Do the charges −1, −1.2 and 3/2 bind at masses 1, 1/4 and 1/4?

In the 3D continuum (ħ = 1), three particles with masses 1, 1/4 and 1/4 and charges −1, −1.2 and 3/2 have
H = p₁²/2 + 2p₂² + 2p₃² + 1.2/r₁₂ − 3/(2r₁₃) − 1.8/r₂₃.
E is the bottom of the spectrum at zero total momentum, with no exchange symmetry imposed.

Final and intermediate bounds are rounded outwards (lower ones down, upper ones up), with their coefficients rounded in the safe direction. Percentages come from the printed numbers.

1. The threshold. The atom 13 has reduced mass 0.2 and energy −0.225 and the atom 23 has reduced mass 1/8 and energy −0.2025, so binding means E < −0.225. Far away, particle 2 feels −0.6/r, which guarantees some binding but not how much.

2. One exponential. Any state's mean energy bounds E from above. Put r₁₂ = x + y, r₁₃ = x + z, r₂₃ = y + z, with volume r₁₂r₁₃r₂₃ dx dy dz. For the weight exp(−αx − βy − γz), let Π = αβγ. In units of 1/Π³, the overlap (the integral of 1) is 2(α + β + γ)(αβ + αγ + βγ) − 4Π, and the integral of 1/r₁₂ is 2α²β² + (α + β + γ)Π. By parts, ψ = e^(−F) has ⟨p²⟩ = ⟨∇²F⟩/2. Between two exponentials with exponents a, b and a′, b′ at a particle, its p² gives (a + b)(a′ + b′) − (ab′ + a′b)(1 − cos θ), with θ the angle there, and the integral of 1 − cos θ₁ is 4α²(β + γ). Take ψ = exp(−r₁₂/2 − 5r₁₃ − 2r₂₃).
ψ² has (α, β, γ) = (11, 5, 14), Π = 770 and overlap 2·30·279 − 4·770 = 13660. 1/r₁₂ gives 2·55² + 23100 = 29150, 1/r₁₃ gives 2·154² + 23100 = 70532 and 1/r₂₃ gives 2·70² + 23100 = 32900.
Then p₁² gives (1/2)·29150 + 5·70532 = 367235, p₂² gives (1/2)·29150 + 2·32900 = 80375 and p₃² gives 5·70532 + 2·32900 = 418460. The kinetic energy is (1/2)·367235 + 2·80375 + 2·418460 = 2362575/2 and the net attraction is −1.2·29150 + (3/2)·70532 + 1.8·32900 = 130038.
Multiplying the exponents by λ gives ⟨H⟩ ≤ 86.4779λ² − 9.51961λ. At λ ≈ 0.05504, E ≤ −9.51961²/(4·86.4779) ≤ −0.26198. That is 16.4% below −0.225.

3. Two exponentials. Take ψ = φ + 0.8χ, with φ = exp(−r₁₂ − 6r₁₃ − r₂₃) and χ = exp(−3r₁₃ − 5r₂₃).
φ² has (α, β, γ) = (14, 4, 14), Π = 784 and overlap 2·32·308 − 4·784 = 16576. 1/r₁₂ gives 2·56² + 25088 = 31360, 1/r₁₃ gives 2·196² + 25088 = 101920 and 1/r₂₃ gives 2·56² + 25088 = 31360.
Then p₁² gives 31360 + 6·101920 = 642880, p₂² gives 31360 + 31360 = 62720 and p₃² gives 6·101920 + 31360 = 642880. The kinetic energy is (1/2)·642880 + 2·62720 + 2·642880 = 1732640 and the net attraction is −1.2·31360 + (3/2)·101920 + 1.8·31360 = 171696.
φχ has (α, β, γ) = (10, 7, 15), Π = 1050 and overlap 2·32·325 − 4·1050 = 16600. 1/r₁₂ gives 2·70² + 33600 = 43400, 1/r₁₃ gives 2·150² + 33600 = 78600 and 1/r₂₃ gives 2·105² + 33600 = 55650. The three 1 − cos θ give 8800, 4900 and 15300.
Then p₁² gives 21·16600 − 3·8800 = 322200, p₂² gives 10·16600 − 5·4900 = 141500 and p₃² gives 56·16600 − 33·15300 = 424700. The kinetic energy is (1/2)·322200 + 2·141500 + 2·424700 = 1293500 and the net attraction is −1.2·43400 + (3/2)·78600 + 1.8·55650 = 165990.
χ² has (α, β, γ) = (6, 10, 16), Π = 960 and overlap 2·32·316 − 4·960 = 16384. 1/r₁₂ gives 2·60² + 30720 = 37920, 1/r₁₃ gives 2·96² + 30720 = 49152 and 1/r₂₃ gives 2·160² + 30720 = 81920.
Then p₁² gives 3·49152 = 147456, p₂² gives 5·81920 = 409600 and p₃² gives 3·49152 + 5·81920 = 557056. The kinetic energy is (1/2)·147456 + 2·409600 + 2·557056 = 2007040 and the net attraction is −1.2·37920 + (3/2)·49152 + 1.8·81920 = 175680.
Relative to φ², the other two have the weights 1.6·(56/75)³ ≈ 0.66603994 and 0.64·(49/60)³ ≈ 0.34858963. The sums are about 33343.56 for the norm, 3293796 for the kinetic energy and 343492.2 for the attraction.
Multiplying the exponents by λ gives ⟨H⟩ ≤ 98.7836λ² − 10.3016λ. At λ ≈ 0.05214, E ≤ −10.3016²/(4·98.7836) ≤ −0.26857.

Result: E ≤ −0.26857. The system is bound by at least 0.26857 − 0.225 = 0.04357, or about 19.4% of the atom's binding energy. A large basis gives −0.27493 (uncertified), so the proof finds about 87% of the binding.
Step 3's state has ⟨1/r₁₂⟩ ≤ 0.115, ⟨1/r₁₃⟩ ≈ 0.268 and ⟨1/r₂₃⟩ ≈ 0.152. So it stays below −0.225 while the coefficient of 1/r₁₂ is under 1.2 + 0.04357/0.115 ≥ 1.57.

Second case. Three particles with masses 1, 1/4 and 1/4 and charges −1, −3/2 and 3/2 have
H = p₁²/2 + 2p₂² + 2p₃² + 3/(2r₁₂) − 3/(2r₁₃) − 9/(4r₂₃).

1. The threshold. The atom 13 has reduced mass 0.2 and energy −0.225 and the atom 23 has reduced mass 1/8 and energy −81/256, so binding means E < −81/256 ≈ −0.31641.

2. One exponential. Take ψ = exp(−r₁₃/2 − 13r₂₃/2).
ψ² has (α, β, γ) = (1, 13, 14), Π = 182 and overlap 2·28·209 − 4·182 = 10976. 1/r₁₂ gives 2·13² + 5096 = 5434, 1/r₁₃ gives 2·14² + 5096 = 5488 and 1/r₂₃ gives 2·182² + 5096 = 71344.
Then p₁² gives (1/2)·5488 = 2744, p₂² gives (13/2)·71344 = 463736 and p₃² gives (1/2)·5488 + (13/2)·71344 = 466480. The kinetic energy is (1/2)·2744 + 2·463736 + 2·466480 = 1861804 and the net attraction is −(3/2)·5434 + (3/2)·5488 + (9/4)·71344 = 160605.
Multiplying the exponents by λ gives ⟨H⟩ ≤ 169.625λ² − 14.6323λ. At λ ≈ 0.04313, E ≤ −14.6323²/(4·169.625) ≤ −0.31555. That is 0.27% above −81/256.

3. Two exponentials. Take ψ = φ + 2χ/3, with φ = exp(−11r₁₃ − 5r₂₃) and χ = exp(−r₁₂ − 2r₁₃ − 10r₂₃).
φ² has (α, β, γ) = (22, 10, 32), Π = 7040 and overlap 2·64·1244 − 4·7040 = 131072. 1/r₁₂ gives 2·220² + 450560 = 547360, 1/r₁₃ gives 2·704² + 450560 = 1441792 and 1/r₂₃ gives 2·320² + 450560 = 655360.
Then p₁² gives 11·1441792 = 15859712, p₂² gives 5·655360 = 3276800 and p₃² gives 11·1441792 + 5·655360 = 19136512. The kinetic energy is (1/2)·15859712 + 2·3276800 + 2·19136512 = 52756480 and the net attraction is −(3/2)·547360 + (3/2)·1441792 + (9/4)·655360 = 2816208.
φχ has (α, β, γ) = (14, 16, 28), Π = 6272 and overlap 2·58·1064 − 4·6272 = 98336. 1/r₁₂ gives 2·224² + 363776 = 464128, 1/r₁₃ gives 2·392² + 363776 = 671104 and 1/r₂₃ gives 2·448² + 363776 = 765184. The three 1 − cos θ give 34496, 43008 and 94080.
Then p₁² gives 33·98336 − 11·34496 = 2865632, p₂² gives 55·98336 − 5·43008 = 5193440 and p₃² gives 192·98336 − 120·94080 = 7590912. The kinetic energy is (1/2)·2865632 + 2·5193440 + 2·7590912 = 27001520 and the net attraction is −(3/2)·464128 + (3/2)·671104 + (9/4)·765184 = 2032128.
χ² has (α, β, γ) = (6, 22, 24), Π = 3168 and overlap 2·52·804 − 4·3168 = 70944. 1/r₁₂ gives 2·132² + 164736 = 199584, 1/r₁₃ gives 2·144² + 164736 = 206208 and 1/r₂₃ gives 2·528² + 164736 = 722304.
Then p₁² gives 199584 + 2·206208 = 612000, p₂² gives 199584 + 10·722304 = 7422624 and p₃² gives 2·206208 + 10·722304 = 7635456. The kinetic energy is (1/2)·612000 + 2·7422624 + 2·7635456 = 30422160 and the net attraction is −(3/2)·199584 + (3/2)·206208 + (9/4)·722304 = 1635120.
Relative to φ², the other two have the weights (4/3)·(55/49)³ ≈ 1.885552 and (4/9)·(20/9)³ ≈ 4.877305. The sums are about 662505.2 for the norm, 252047400 for the kinetic energy and 14622870 for the attraction.
Multiplying the exponents by λ gives ⟨H⟩ ≤ 380.446λ² − 22.0720λ. At λ ≈ 0.02901, E ≤ −22.0720²/(4·380.446) ≤ −0.32013.

Result: E ≤ −0.32013. The system is bound by at least 0.32013 − 81/256 ≥ 0.00372, or about 1.2% of the atom's binding energy, which step 2's state missed. A large basis gives −0.32683 (uncertified), so the proof finds about 36% of the binding.
Step 3's state has ⟨1/r₁₂⟩ ≤ 0.105, ⟨1/r₁₃⟩ ≈ 0.163 and ⟨1/r₂₃⟩ ≈ 0.246. So it stays below −81/256 while the coefficient of 1/r₁₂ is under 3/2 + 0.00372/0.105 ≥ 1.535.